Order of two Bloch levels at S in an orthorhombic lattice with space group Pmm2

A particle in the infinite continuum has H = −∇² + V, with

V = −0.6 C₁ − 0.4 C₂ + 0.4 C₃ − 0.3 C₄
C₁ = cos y
C₂ = cos z
C₃ = cos x cos y
C₄ = cos y sin z

The coordinates are the phases bᵢ·r of the cell's reciprocal basis, so ∇² = ∂x² + 0.75∂y² + 1.25∂z², with energies in units of ħ²b₁²/2m. Reciprocal vectors G = (h, j, l) have integer entries, and |G|² = h² + 0.75j² + 1.25l².

At Bloch vector k = (1/2, 1/2, 0), sector A is odd under (x, y, z) → (−x, y, z) and (x, −y, z). Sector B is even under (x, −y, z), and odd under (−x, y, z). Bound their lowest levels, E_A and E_B, and Δ = E_B − E_A.

Bounds are rounded outwards (lower ones down, upper ones up). Percentages and bounds on Δ come from the printed numbers.

Term by term V ≥ −(0.6×1 + 0.4×1 + 0.4×1 + 0.3×1) = −1.7, and subdividing the cell proves V ≥ v = −1.51.

Sector A has symmetrized waves of kinetic energy 0.4375, 1.6875, 1.6875, …, of which eleven are needed.

function | kinetic energy t | mean square
f₁ = sin(x/2) sin(y/2) | 0.4375 | 1/4
f₂ = sin(x/2) sin(y/2) cos z | 1.6875 | 1/8
f₃ = sin(x/2) sin(y/2) sin z | 1.6875 | 1/8
f₄ = sin(x/2) sin(3y/2) | 1.9375 | 1/4
f₅ = sin(3x/2) sin(y/2) | 2.4375 | 1/4
f₆ = sin(x/2) sin(3y/2) cos z | 3.1875 | 1/8
f₇ = sin(x/2) sin(3y/2) sin z | 3.1875 | 1/8
f₈ = sin(3x/2) sin(3y/2) | 3.9375 | 1/4
f₉ = sin(x/2) sin(5y/2) | 4.9375 | 1/4
f₁₀ = sin(x/2) sin(5y/2) sin z | 6.1875 | 1/8
f₁₁ = sin(3x/2) sin(5y/2) | 6.9375 | 1/4

C₁f₁ = −(1/2) f₁ + (1/2) f₄
C₂f₁ = f₂
C₃f₁ = (1/4) f₁ − (1/4) f₄ − (1/4) f₅ + (1/4) f₈
C₄f₁ = −(1/2) f₃ + (1/2) f₇
Vf₁ = 0.4 f₁ − 0.4 f₂ + 0.15 f₃ − 0.4 f₄ − 0.1 f₅ − 0.15 f₇ + 0.1 f₈
C₁f₄ = (1/2) f₁ + (1/2) f₉
C₂f₄ = f₆
C₃f₄ = −(1/4) f₁ + (1/4) f₅ − (1/4) f₉ + (1/4) f₁₁
C₄f₄ = (1/2) f₃ + (1/2) f₁₀
Vf₄ = −0.4 f₁ − 0.15 f₃ + 0.1 f₅ − 0.4 f₆ − 0.4 f₉ − 0.15 f₁₀ + 0.1 f₁₁

So f₁ has energy θ = 0.4375 + 0.4 = 0.8375, and squared couplings (after normalization) w₂ = 0.4²/2 = 0.08, w₃ = 0.15²/2 = 0.01125, w₄ = 0.4² = 0.16, w₅ = 0.1² = 0.01, w₇ = 0.15²/2 = 0.01125 and w₈ = 0.1² = 0.01. Orthogonal to f₁ and f₄, H ≥ t + v ≥ 1.6875 − 1.51 = 0.1775. So E = 0.049 is a lower bound if the Schur complement of H − E on f₁ and f₄ is nonnegative. Each other function lowers that by at most the product of its couplings over t + v − E, which leaves 1/4 × [[a, b], [b, c]], with
a = 0.7885 − 0.09125/0.1285 − 0.01/0.8785 − 0.01125/1.6285 − 0.01/2.3785 ≥ 0.0558
c = 1.8885 − 0.01125/0.1285 − 0.01/0.8785 − 0.08/1.6285 − 0.16/3.3785 − 0.01125/4.6285 − 0.01/5.3785 ≥ 1.6887
|b| = |−0.4 + 0.01125/0.1285 + 0.01/0.8785| ≤ 0.3011
As a > 0 and ac ≥ b², E_A ≥ 0.049. From above, f₁ + u f₄ has energy (0.8375 − 0.8 u + 1.9375 u²)/(1 + u²), and u = 0.33 gives E_A ≤ 0.708.

Sector B starts at t = 0.4375, 1.6875, 1.6875, …, of which eleven are needed.

function | t | mean square
g₁ = sin(x/2) cos(y/2) | 0.4375 | 1/4
g₂ = sin(x/2) cos(y/2) sin z | 1.6875 | 1/8
g₃ = sin(x/2) cos(y/2) cos z | 1.6875 | 1/8
g₄ = sin(x/2) cos(3y/2) | 1.9375 | 1/4
g₅ = sin(3x/2) cos(y/2) | 2.4375 | 1/4
g₆ = sin(x/2) cos(3y/2) sin z | 3.1875 | 1/8
g₇ = sin(x/2) cos(3y/2) cos z | 3.1875 | 1/8
g₈ = sin(3x/2) cos(3y/2) | 3.9375 | 1/4
g₉ = sin(x/2) cos(5y/2) | 4.9375 | 1/4
g₁₀ = sin(x/2) cos(5y/2) sin z | 6.1875 | 1/8
g₁₁ = sin(3x/2) cos(5y/2) | 6.9375 | 1/4

C₁g₁ = (1/2) g₁ + (1/2) g₄
C₂g₁ = g₃
C₃g₁ = −(1/4) g₁ − (1/4) g₄ + (1/4) g₅ + (1/4) g₈
C₄g₁ = (1/2) g₂ + (1/2) g₆
Vg₁ = −0.4 g₁ − 0.15 g₂ − 0.4 g₃ − 0.4 g₄ + 0.1 g₅ − 0.15 g₆ + 0.1 g₈
C₁g₄ = (1/2) g₁ + (1/2) g₉
C₂g₄ = g₇
C₃g₄ = −(1/4) g₁ + (1/4) g₅ − (1/4) g₉ + (1/4) g₁₁
C₄g₄ = (1/2) g₂ + (1/2) g₁₀
Vg₄ = −0.4 g₁ − 0.15 g₂ + 0.1 g₅ − 0.4 g₇ − 0.4 g₉ − 0.15 g₁₀ + 0.1 g₁₁

Here θ = 0.4375 − 0.4 = 0.0375, and w₂ = 0.15²/2 = 0.01125, w₃ = 0.4²/2 = 0.08, w₄ = 0.4² = 0.16, w₅ = 0.1² = 0.01, w₆ = 0.15²/2 = 0.01125 and w₈ = 0.1² = 0.01. Keeping g₁ and g₄, with E = −0.273 below 1.6875 − 1.51:
a = 0.3105 − 0.09125/0.4505 − 0.01/1.2005 − 0.01125/1.9505 − 0.01/2.7005 ≥ 0.0901
c = 2.2105 − 0.01125/0.4505 − 0.01/1.2005 − 0.08/1.9505 − 0.16/3.7005 − 0.01125/4.9505 − 0.01/5.7005 ≥ 2.0889
|b| = |−0.4 − 0.01125/0.4505 − 0.01/1.2005| ≤ 0.4334
As a > 0 and ac ≥ b², E_B ≥ −0.273. From above, g₁ + u g₄ has energy (0.0375 − 0.8 u + 1.9375 u²)/(1 + u²), and u = 0.2 gives E_B ≤ −0.043.

So far −0.981 ≤ Δ ≤ −0.092, which already puts B lower. Now let P project on a sector's n functions of least kinetic energy, listed above or not. Ritz's upper bound ignores the rest. Schur's lower bound keeps the couplings to them, but lowers V to −1.51 among them. Aronszajn's lowers W = V + 1.51 ≥ 0 to WP(PWP)⁻¹PW, and also bounds the second level, which Temple's inequality needs.

sector | n | Ritz (upper) | Schur | Aronszajn | Temple | (upper − best lower)/splitting | time
A | 1 | 0.84 | −0.02 | 0.06 | no bound | 102% | 4 ms
A | 3 | 0.77 | 0.16 | 0.22 | −0.88 | 72% | 3 ms
A | 7 | 0.639 | 0.627 | 0.627 | 0.613 | 1.6% | 3 ms
A | 17 | 0.63172 | 0.63118 | 0.63119 | 0.62945 | 0.069% | 4 ms
A | 38 | 0.6312997 | 0.6312957 | 0.6312958 | 0.6312679 | 0.00051% | 6 ms
B | 1 | 0.04 | −0.36 | −0.28 | −1.99 | 42% | 4 ms
B | 3 | −0.03 | −0.29 | −0.24 | −0.31 | 27% | 4 ms
B | 7 | −0.1265 | −0.1357 | −0.1350 | −0.1473 | 1.1% | 5 ms
B | 17 | −0.13271 | −0.13306 | −0.13304 | −0.13421 | 0.043% | 4 ms
B | 38 | −0.1329877 | −0.1329898 | −0.1329898 | −0.1330044 | 0.00027% | 7 ms

Hence −0.7642895 ≤ Δ ≤ −0.7642835, and B is lower. Among all the levels at this k (uncertified), E_A is band 4 and E_B is band 1.

First-order perturbation theory gives Δ = −0.8. Second order gives 0.8375 − 0.09125/1.25 − 0.16/1.5 − 0.01/2 − 0.01125/2.75 − 0.01/3.5 ≈ 0.6459 for A, which is provably too high, by about 1.9% of |Δ|. For B it gives 0.0375 − 0.09125/1.25 − 0.16/1.5 − 0.01/2 − 0.01125/2.75 − 0.01/3.5 ≈ −0.1541, which is provably too low, by about 2.8% of |Δ|.

Against E_A ≈ 0.63130, at n = 7 the Ritz value, 0.63877, is 0.00747 too high and the Schur bound, 0.62728, is 0.00402 too low. The omitted part of the state has mean kinetic energy 4.7 and mean potential −0.3 (uncertified), where the bound assumes −1.51. Giving every omitted function the least of their kinetic energies, 3.6875, makes the Schur bound 0.61916, which multiplies its error by 3.0. Using the floor −1.7 instead makes the Schur bound 0.62625, which multiplies its error by 1.3.